Casimir bounds for Ni₄Cu₃ as a vertex-sharing double cubane

Sites 1, 2, 5, 6 are Ni²⁺ (s = 1); sites 3, 4, 7 are Cu²⁺ (s = 1/2). H = Σ J Sᵢ·Sⱼ over 12 bonds (model values, cm⁻¹):
J = 60 on 3–4, 4–7
J = 20 on 1–3, 1–4, 2–3, 2–4, 4–5, 4–6, 5–7, 6–7
J = 12 on 1–2, 5–6
Bound E₀, the lowest of its 648 energies, by splitting H into solvable pieces.

Bounds are rounded outwards (lower ones down, upper ones up). Gaps, the slack and its shares come from the printed numbers.

If H is a sum of pieces, E₀ is at least the sum of their lowest eigenvalues. S(A) sums the spins on the sites A, so S(A)² = Σ s(s+1) + 2Σ Sᵢ·Sⱼ. Two such spins of sizes a and b, coupled to c (written a ⊗ b → c), have S(A)·S(B) = [c(c+1) − a(a+1) − b(b+1)]/2. Images are under the 8 symmetries generated by (5 6), (1 2) and (1 5)(2 6)(3 7).

Minimizing each bond, E₀ ≥ −2×12×1×(1 + 1) − 8×20×(1/2)×(1 + 1) − 2×60×(1/2)×(1/2 + 1) = −298. That would need S₄·S(1,2,3,5,6,7) = −4×1 − 2×0.75 = −5.5, below its minimum −3.

A star is a site with some of its neighbours. A linear program shares the couplings among stars:
  5 S₄·S(1,2,3,7) ≥ −5×(1/2)×(3 + 1) = −10; likewise S₄·S(3,5,6,7)
  6 S₁·S(2,3,4) ≥ −6×1×(2 + 1) = −18; likewise S₂·S(1,3,4), S₅·S(4,6,7) and S₆·S(4,5,7)
  14 S₃·S(1,2,4) ≥ −14×(1/2)×(5/2 + 1) = −24.5; likewise S₇·S(4,5,6)
  9 S₄·S(1,3,7) ≥ −9×(1/2)×(2 + 1) = −13.5; likewise S₄·S(2,3,7), S₄·S(3,5,7) and S₄·S(3,6,7)
Pairs in several pieces get their full J: 2×6 = 12 on 1–2; 14 + 6 = 20 on 1–3; 9 + 6 + 5 = 20 on 1–4; 14 + 4×9 + 2×5 = 60 on 3–4 (and pairs equivalent by symmetry). So E₀ ≥ −2×10 − 4×18 − 2×24.5 − 4×13.5 = −195. No weights do better: ⟨Sᵢ·Sⱼ⟩ = −1.875 on 1–2, 5–6; −0.625 on 1–3, 2–3, 5–7, 6–7; −0.5 on 1–4, 2–4, 3–4, 4–5, 4–6, 4–7 obeys all such inequalities at this energy. But it makes S(1,2,3,4)² = 5.5 + 2×(−1.875 − 2×0.625 − 3×0.5) = −3.75, below its minimum 0.

Adding triangles and tetrahedra:
  8 S₄·S(1,2,3,7) ≥ −8×(1/2)×(3 + 1) = −16; likewise S₄·S(3,5,6,7)
  6 S(1,2,3,4)² ≥ 0; likewise S(4,5,6,7)²
  8 S₃·S(1,2,4) ≥ −8×(1/2)×(5/2 + 1) = −14; likewise S₇·S(4,5,6)
  24 S₄·S(3,7) ≥ −24×(1/2)×(1 + 1) = −24
Pairs in several pieces get their full J: 12 + 8 = 20 on 1–3, 1–4; 24 + 12 + 3×8 = 60 on 3–4 (and pairs equivalent by symmetry). Subtract the squares' s(s+1) terms, 24×0.75 + 24×2 = 66. So E₀ ≥ −2×16 − 2×14 − 24 − 66 = −150. Bicliques such as S(1,2)·S(3,4) gain nothing.

S(A)², S(B)² and S(A)·S(B) commute, so mixed pieces are solvable too, bonded or not:
  16 S₄·S(1,2,3,7) + 2 S(1,2,3,7)² is least at 1/2 ⊗ 2 → 3/2: 16×(−1.5) + 2×6 = −12 [2 images]
  12 S₃·S(1,2,4) + 2 S(1,2,4)² is least at 1/2 ⊗ 3/2 → 1: 12×(−1.25) + 2×3.75 = −7.5 [2 images]
  −4 S₃·S(5,6,7) + 2 S(5,6,7)² is least at 1/2 ⊗ 1/2 → 1: −4×0.25 + 2×0.75 = 0.5 [2 images]
  16 S₄·S(3,7) ≥ −16×(1/2)×(1 + 1) = −16
Pairs in several pieces get their full J: 3×4 = 12 on 1–2; 12 + 2×4 = 20 on 1–3; 16 + 4 = 20 on 1–4; 4 − 4 = 0 on 1–7; 3×16 + 12 = 60 on 3–4; 2×4 − 2×4 = 0 on 3–7 (and pairs equivalent by symmetry). Subtract the squares' s(s+1) terms, 16×0.75 + 24×2 = 60. So E₀ ≥ −2×12 − 2×7.5 + 2×0.5 − 16 − 60 = −114.

Any state's mean energy bounds E₀ from above. A collinear state with 2, 4, 5 down frustrates 1–3, 2–4, 4–5, 6–7 and gives −2×15 − 2×12 − 4×10 + 4×10 = −54. In a coupled state Sᵢ acts as gᵢS(A) (projection theorem), with g = 1 at first. Joining A to B adds the energy K times the product S(A)·S(B), where K = Σ J gᵢgⱼ over the bonds between them:
  Align S(3,7) to 1: g = 1/2.
  S(3,7) with S₄, 1 ⊗ 1/2 → 1/2: product (0.75 − 2 − 0.75)/2 = −1, K = 2×60×(1/2) = 60, energy −60.
  S₁ with S₂, 1 ⊗ 1 → 0: product (0 − 2 − 2)/2 = −2, K = 12, energy −24.
  S₅ with S₆, 1 ⊗ 1 → 0: product (0 − 2 − 2)/2 = −2, K = 12, energy −24.
So E₀ ≤ −60 − 2×24 = −108, with S = 1/2 carried by S(3,4,7).

method | certified E₀ | relative gap to −108.00
12 bonds | ≥ −298.00 | 176%
+ 81 stars | ≥ −195.00 | 81%
+ 10 triangles and tetrahedra | ≥ −150.00 | 39%
+ 6 bicliques | ≥ −150.00 | 39%
7 pieces as above | ≥ −114.00 | 5.6%
SDP, ⟨O†O⟩ ≥ 0 for O linear in the spins (7 moments, <0.1 s) | ≥ −138.01 | 28%
SDP, O quadratic (43 moments, <0.1 s) | ≥ −109.67 | 1.5%
collinear | ≤ −54.00 | 50%
coupled | ≤ −108.00 | 0
diagonalization (blocks ≤ 42, <0.1 s) | −108.0001 to −107.9999 | <0.001%

Uncertified ⟨Sᵢ·Sⱼ⟩, averaged over images, in the ground state (coupled state in brackets): −2.000 (−2.000) on 1–2, 0.000 (0.000) on 1–3, 0.000 (0.000) on 1–4, −0.500 (−0.500) on 3–4. The last split's slack, −108 + 114 = 6, divides among its pieces by how far their means in that state (from unrounded correlations) exceed their minima:
piece | mean | minimum | share with images
12 S₃·S(1,2,4) + 2 S(1,2,4)² | −4.5 | −7.5 | 100%
16 S₄·S(1,2,3,7) + 2 S(1,2,3,7)² | −12 | −12 | 0%
−4 S₃·S(5,6,7) + 2 S(5,6,7)² | 0.5 | 0.5 | 0%
16 S₄·S(3,7) | −16 | −16 | 0%

Diagonalization finds S = 1/2 for the ground state. It puts other total spins, led by 3/2, above −97.11, so at least 10.89 cm⁻¹ higher.